A particle in a wavy disc with the harmonics 4 and 6

A hard wall follows (ρ cos t, ρ sin t), with ρ = 1 + 0.05 cos 4t + 0.02 cos 6t. Bound the lowest eigenvalue λ of the continuum −∇² inside.

Bounds, including those on the sums u and v, are rounded outwards (lower ones down, upper ones up). Percentages come from the printed bounds.

The area is 1.00145π, so Faber–Krahn gives λ ≥ 5.774. In polar coordinates, these two sums solve −∇²ψ = k²ψ exactly, for k = 2.41 and 2.43:

u = J₀(2.41r) − 0.01 J₂(2.41r) cos 2θ + 0.97 J₄(2.41r) cos 4θ + 7.5 J₆(2.41r) cos 6θ − 64 J₈(2.41r) cos 8θ − 3600 J₁₀(2.41r) cos 10θ
v = J₀(2.43r) − 0.01 J₂(2.43r) cos 2θ + 0.95 J₄(2.43r) cos 4θ + 7.1 J₆(2.43r) cos 6θ − 61 J₈(2.43r) cos 8θ − 3300 J₁₀(2.43r) cos 10θ

Along the part of the wall that symmetry doesn't repeat, with each term rounded to three decimals and left out if that gives zero:

t | r | u on the wall | v on the wall
0° | 1.070 | −0.087 − 0.005 + 0.079 + 0.038 − 0.010 − 0.011 = 0.004 | −0.097 − 0.005 + 0.080 + 0.037 − 0.010 − 0.011 = −0.006
7.5° | 1.057 | −0.072 − 0.004 + 0.066 + 0.025 − 0.005 − 0.002 = 0.008 | −0.082 − 0.004 + 0.066 + 0.025 − 0.005 − 0.002 = −0.002
15° | 1.025 | −0.033 − 0.004 + 0.034 + 0.004 + 0.006 = 0.007 | −0.044 − 0.004 + 0.035 + 0.004 + 0.006 = −0.003
22.5° | 0.986 | 0.015 − 0.003 − 0.017 + 0.005 + 0.003 = 0.003 | 0.005 − 0.003 − 0.017 + 0.005 + 0.003 = −0.007
30° | 0.955 | 0.055 − 0.002 − 0.027 − 0.020 + 0.002 − 0.002 = 0.006 | 0.044 − 0.002 − 0.027 − 0.020 + 0.002 − 0.002 = −0.005
37.5° | 0.943 | 0.071 − 0.001 − 0.045 − 0.013 − 0.002 − 0.003 = 0.007 | 0.061 − 0.001 − 0.045 − 0.013 − 0.002 − 0.003 = −0.003
45° | 0.950 | 0.061 − 0.053 − 0.004 = 0.004 | 0.051 − 0.053 − 0.004 = −0.006
52.5° | 0.971 | 0.034 + 0.001 − 0.050 + 0.015 − 0.002 + 0.004 = 0.002 | 0.024 + 0.001 − 0.050 + 0.015 − 0.002 + 0.004 = −0.008
60° | 0.995 | 0.004 + 0.002 − 0.031 + 0.025 + 0.003 + 0.003 = 0.006 | −0.007 + 0.002 − 0.031 + 0.025 + 0.003 + 0.003 = −0.005
67.5° | 1.014 | −0.020 + 0.003 + 0.020 + 0.007 − 0.005 = 0.005 | −0.031 + 0.003 + 0.020 + 0.007 − 0.005 = −0.006
75° | 1.025 | −0.033 + 0.004 + 0.034 + 0.004 − 0.006 = 0.003 | −0.044 + 0.004 + 0.035 + 0.004 − 0.006 = −0.007
82.5° | 1.029 | −0.039 + 0.004 + 0.060 − 0.021 − 0.004 + 0.002 = 0.002 | −0.049 + 0.004 + 0.061 − 0.021 − 0.004 + 0.002 = −0.007
90° | 1.030 | −0.040 + 0.004 + 0.070 − 0.030 − 0.008 + 0.007 = 0.003 | −0.050 + 0.004 + 0.070 − 0.030 − 0.008 + 0.007 = −0.007

A fine grid with a bound on the second derivative proves u ≥ 0.0019 and v ≤ −0.0020 on the whole wall. As v(0) = 1, a nodal domain of v lies inside, so λ ≤ 2.43² = 5.9049. If u were negative somewhere inside, that nodal domain would have the level 2.41², and so by Faber–Krahn an area of at least 0.9957π. For r ≤ 0.1, |Jₘ(x)| ≤ (x/2)ᵐ/m! gives u ≥ J₀(0.241) − 0.001 > 0. The remaining area 0.99145π is too small. So u is positive, and by Barta λ ≥ 2.41² = 5.8081. Linear programs for the coefficients, which must leave a margin for the gaps in the grid, give:

highest order | lower | upper | gap/upper | time
0 | 5.05 | 6.52 | 23% | 0.2 s
2 | 5.25 | 6.41 | 18% | 0.3 s
4 | 5.61 | 6.09 | 7.9% | 0.3 s
8 | 5.79 | 5.92 | 2.2% | 0.5 s
14 | 5.847 | 5.860 | 0.22% | 0.6 s
22 | 5.8522 | 5.8546 | 0.041% | 0.8 s
34 | 5.85314 | 5.85366 | 0.0089% | 1.6 s

The best lower bound, 5.85314, beats Faber–Krahn by 1.4%.